Zero-point isotope shift between ⁹Be²⁰⁶Pb and ⁹Be²⁰⁸Pb

The ³Σ⁻ state of ⁹Be²⁰⁶Pb, not rotating and with electron spin ignored, is modelled in cm⁻¹ on the whole line by

H = −4.9980957 d²/dx² + V, V = 7420y² + 500y³ − 600y⁴ − 400y⁵, y = 1 − e⁻ˣ < 1.

Here x = 1.6(r − 2.449) for a bond length r in Å, and the reduced mass 8.6343947 u gives the kinetic coefficient K = 4.9980957. V was fitted to CCSD(T)/def2-TZVPP energies from 2.09 to 3.06 Å (rms error 4 cm⁻¹ about its unrounded minimum) and made to keep a single well outside that range; the rounded numbers define H.

For ⁹Be²⁰⁸Pb (reduced mass 8.6378807 u) V is the same and K = 4.9960786. With E(K) the lowest eigenvalue, bound Δ = E(4.9980957) − E(4.9960786), and the rms spread of r in ⁹Be²⁰⁶Pb. All claims are about this model, not about experiment.

Bounds, including derived ones and any figure marked "at least", are rounded outwards (lower ones down, upper ones up). Percentages of Δ come from the printed bounds, and ⟨V⟩ is the printed upper bound less the kinetic energy.

Sturm's theorem gives V ≥ 6659.7(y + 0.0025)² − 0.41, a Morse curve, so at each K used below

E(K) ≥ 1.0025√(6659.7K) − K/4 − 0.41.

This is 181.24 for ⁹Be²⁰⁶Pb and 181.20 for ⁹Be²⁰⁸Pb. The state exp(−px − be⁻ˣ) has kinetic energy Kp/2. For ⁹Be²⁰⁶Pb, p = 37.95 and b = 38.4 give 94.8389 and ⟨V⟩ ≈ 96.2636, so E ≤ 191.1025, with energy variance 3.733. For ⁹Be²⁰⁸Pb, p = 37.95 and b = 38.4 give 94.8006 and ⟨V⟩ ≈ 96.2637, so E ≤ 191.0643, with energy variance 3.704. From V ≥ 6700(y + 0.007)² − 4, the next levels are at least 537.5 and 537.4. Temple's inequality subtracts 3.733/346.40 and 3.704/346.34, leaving the lower bounds 191.0917 and 191.0535.

Subtracting gives −10 ≤ Δ ≤ 10 with the Morse bound, which does not even fix the sign. But H is linear in K, so E(K) is concave, and the slope Δ/0.0020171 lies between those of chords reaching a distance h further out on either side, to fictitious masses. Errors in E are then multiplied by 0.0020171/h, while curvature costs more as h grows. With h = 2, the Morse formula gives E(6.9980957) ≥ 214.26 and E(2.9960786) ≥ 140.44, so

(214.26 − 191.1025)/2 ≤ Δ/0.0020171 ≤ (191.0643 − 140.44)/2, or 0.023 ≤ Δ ≤ 0.052.

The table repeats this with three grades of bound on E, each also calculated at the fictitious masses. The last multiplies the trial state by a sextic in y (5 ms per mass), which gives [191.0996025, 191.0996028] and [191.0613339, 191.0613342] for the two real ones.

Δ from | Morse | Temple | Temple, 7 functions
subtraction | [−10, 10] | [0.027, 0.049] | [0.0382683, 0.0382689]
h = 2 | [0.023, 0.052] | [0.0349, 0.0433] | [0.0350, 0.0433]
h = 0.7 | [0.006, 0.067] | [0.0369, 0.0398] | [0.0369, 0.0398]
h = 0.2 | [−0.07, 0.14] | [0.0377, 0.0388] | [0.03788, 0.03867]
h = 0.05 | [−0.37, 0.44] | [0.0377, 0.0389] | [0.03816, 0.03838]
h = 0.01 | [−2.0, 2.1] | [0.0359, 0.0405] | [0.038245, 0.038293]

With the Morse bound, chords at h = 2 narrow the width from 52300% of Δ to 76%. With Temple's, chords at h = 0.2 narrow the width from 57% of Δ to 2.9%. With 7 functions, subtraction (0.0016% of Δ) beats the best chords (0.13%, at h = 0.01). The table's best ends give 0.0382683 ≤ Δ ≤ 0.0382689 cm⁻¹. The harmonic rule √7420·(√4.9980957 − √4.9960786) = 0.0388634 is too high by at least 0.00059; less the Morse term 0.0020171/4 it is 0.0383591, too high by at least 9.0×10⁻⁵.

The slope dE/dK is ⟨−d²/dx²⟩. Chords to K = 4.9980957 ± 0.005, with 11 functions, put it between 18.9653 and 18.975, so Heisenberg's inequality gives Var x ≥ 1/(4·18.975). In the other direction, the sum rule Σₙ(Eₙ − E₀)|x₀ₙ|² = 4.9980957 gives Var x ≤ 4.9980957/(E₁ − E₀). From V ≥ 6750(y + 0.011)² − 9, E₂ ≥ 888, and Lehmann's method with 10 functions proves E₁ − E₀ ≥ 374.85. Dividing by the scale 1.6 Å⁻¹, the rms spread of r in ⁹Be²⁰⁶Pb lies in [7.173, 7.217] pm. A grid solution has 7.196 pm, with 1.2% of the sum rule beyond n = 1 (both uncertified). The harmonic value 7.1198 pm is too low by at least 0.053 pm.

Gaps and ratios use the printed bounds unless stated. Intermediate decimals and uncertified values are each rounded from full precision.